Rydberg blockade on a 23-site patch of the triangular lattice, at detuning Δ = −1

23 atoms sit on a triangular grid of spacing 1 (dots are empty):
   .   1   2   .
 .   3   4   5   .
   6   7   8   9
10  11  12  13  14
  15  16  17  18
 .  19  20  21   .
   .  22  23   .
A radius of 1.9 blockades 90 pairs. No such pair may be doubly excited. In units of half the Rabi frequency, H = −Σ σˣᵢ − Δk on the allowed configurations, where k counts excited atoms and Δ = −1. Bound the lowest energy E₀.

Bounds, including those on Hψ/ψ, ⟨k⟩ and the cliques' levels, are rounded outwards (lower ones down, upper ones up). Widths come from the printed bounds.

Keeping the blockade only inside the cliques {1,2,3,4}, {5,8,9,13}, {6,7,12}, {10,11,15,16}, {14,17,18}, {19,20,22,23}, {21} enlarges the space, which can only lower the energy. Each clique is then a superatom whose drive grows as √size, with lowest level −(−1 + √(1 + 4×4))/2 > −1.562, −(−1 + √(1 + 4×3))/2 > −1.303 and −(−1 + √(1 + 4×1))/2 > −0.619, so E₀ ≥ −4×1.562 − 2×1.303 − 0.619 = −9.473.

Off-diagonal elements are ≤ 0, so E₀ ≥ min Hψ/ψ for any ψ > 0 (Barta). The N(k) configurations with k excitations leave at most F(k) atoms free to be excited. Take ψ = 0.42ᵏ. Then Hψ/ψ (last column) is lowest for an excited set that leaves the most free:
k | N | such a set | its free atoms | F | −k/0.42 + k − 0.42F ≥
0 | 1 | {} | {1…23} | 23 | −9.66
1 | 23 | {1} | {6,8…23} | 17 | −8.53
2 | 163 | {1,6} | {8,9,13,14,16…23} | 12 | −7.81
3 | 433 | {3,5,10} | {12,14,17…23} | 9 | −7.93
4 | 421 | {3,5,10,14} | {12,19…23} | 6 | −8.05
5 | 111 | {3,5,10,12,14} | {19,21,22,23} | 4 | −8.59
6 | 13 | {3,5,10,12,14,19} | {21} | 1 | −8.71
7 | 1 | {3,5,10,12,14,19,21} | {} | 0 | −9.67
So this ψ gives E₀ ≥ −9.67. From above, ψ = 0.35ᵏ weights the rows by N×0.1225ᵏ, mostly k = 0 (13.97%), k = 1 (39.36%), k = 2 (34.17%), k = 3 (11.12%) and k = 4 (1.32%). The unrounded weights give ⟨k⟩ ≥ 1.4659, so E₀ ≤ −(−1 + 2/0.35)⟨k⟩ ≤ −6.91.

Now let ψ be any function of k. Barta gives E₀ ≥ −8.19 if every ratio r(k) = ψ(k+1)/ψ(k) has F(k)r(k) ≤ 8.19 + k − k/r(k−1). Rounding each down:
  r(0) = 8.19/23 → 0.356
  r(1) = (8.19 + 1 − 1/0.356)/17 → 0.3753
  r(2) = (8.19 + 2 − 2/0.3753)/12 → 0.405
  r(3) = (8.19 + 3 − 3/0.405)/9 → 0.4202
  r(4) = (8.19 + 4 − 4/0.4202)/6 → 0.4451
  r(5) = (8.19 + 5 − 5/0.4451)/4 → 0.4891
  r(6) = (8.19 + 6 − 6/0.4891)/1 → 1.9225
and finally 8.19 + 7 − 7/1.9225 ≈ 12 ≥ 0. This is a tridiagonal eigenproblem with squared off-diagonals (k+1)F(k) = 23, 34, 36, 36, 30, 24, 7. Rayleigh's upper bound replaces F(k) by its mean (k+1)N(k+1)/N(k), giving 23, 2²×163/23 ≈ 28.3, 3²×433/163 ≈ 23.9, 4²×421/433 ≈ 15.6, 5²×111/421 ≈ 6.59, 6²×13/111 ≈ 4.22, 7²×1/13 ≈ 3.77.

Or each excited atom brings its own factor:
atoms | neighbours | factor | true occupation ≈
1, 2, 22, 23 | 1: {2,3,4,5,7} | 0.4 | 0.09
10, 14 | 10: {6,7,11,15,16} | 0.44 | 0.11
3, 5, 19, 21 | 3: {1,2,4,6,7,8,11} | 0.44 | 0.07
6, 9, 15, 18 | 6: {3,4,7,10,11,12,15} | 0.4 | 0.07
4, 20 | 4: {1,2,3,5…9,12} | 0.31 | 0.04
11, 13 | 11: {3,6,7,8,10,12,15,16,17,19} | 0.31 | 0.04
7, 8, 16, 17 | 7: {1,3,4,5,6,8,10,11,12,13,16} | 0.4 | 0.03
12 | 12: {4,6,7,8,9,11,13,15,16,17,18,20} | 0.44 | 0.04
Of the 1166 configurations, none is worse than the first of these three:
  none excited, all free: −12×0.4 − 7×0.44 − 4×0.31 ≥ −9.120
  {2,7,9,15,17,22} excited, none free: 6 − 6/0.4 ≥ −9.000
  {3,5,10,12,14,19,21} excited, none free: 7 − 7/0.44 ≥ −8.910
So E₀ ≥ −9.120, against −9.67 with one factor.

Barta's and Rayleigh's bounds, each optimized separately, with parameters counted after symmetry and widths relative to the 7.051 that driving provably gains:
  ψ(k), from the two tridiagonal eigenvalues (7 parameters): [−8.1851, −6.9462], 18%
  a factor per excited atom (8 parameters): [−9.0582, −7.0278], 29%
  × a function of k (14 parameters): [−7.7770, −7.0350], 11%
  × a factor per free atom (22 parameters): [−7.1564, −7.0503], 1.5%
  × pair factors at distance 2 in the blockade graph (54 parameters, 0.2 s): [−7.0812, −7.0508], 0.43%
  eigenvector (all 1166 configurations): [−7.0511, −7.0510]

Eigenvectors also give E₀ ≥ −6.707 at Δ = −1.25 and −7.4234 at −0.75. By concavity in Δ, the ground state's ⟨k⟩ lies between 4(7.051 − 6.707) = 1.376 and 4(7.4234 − 7.051) = 1.4896.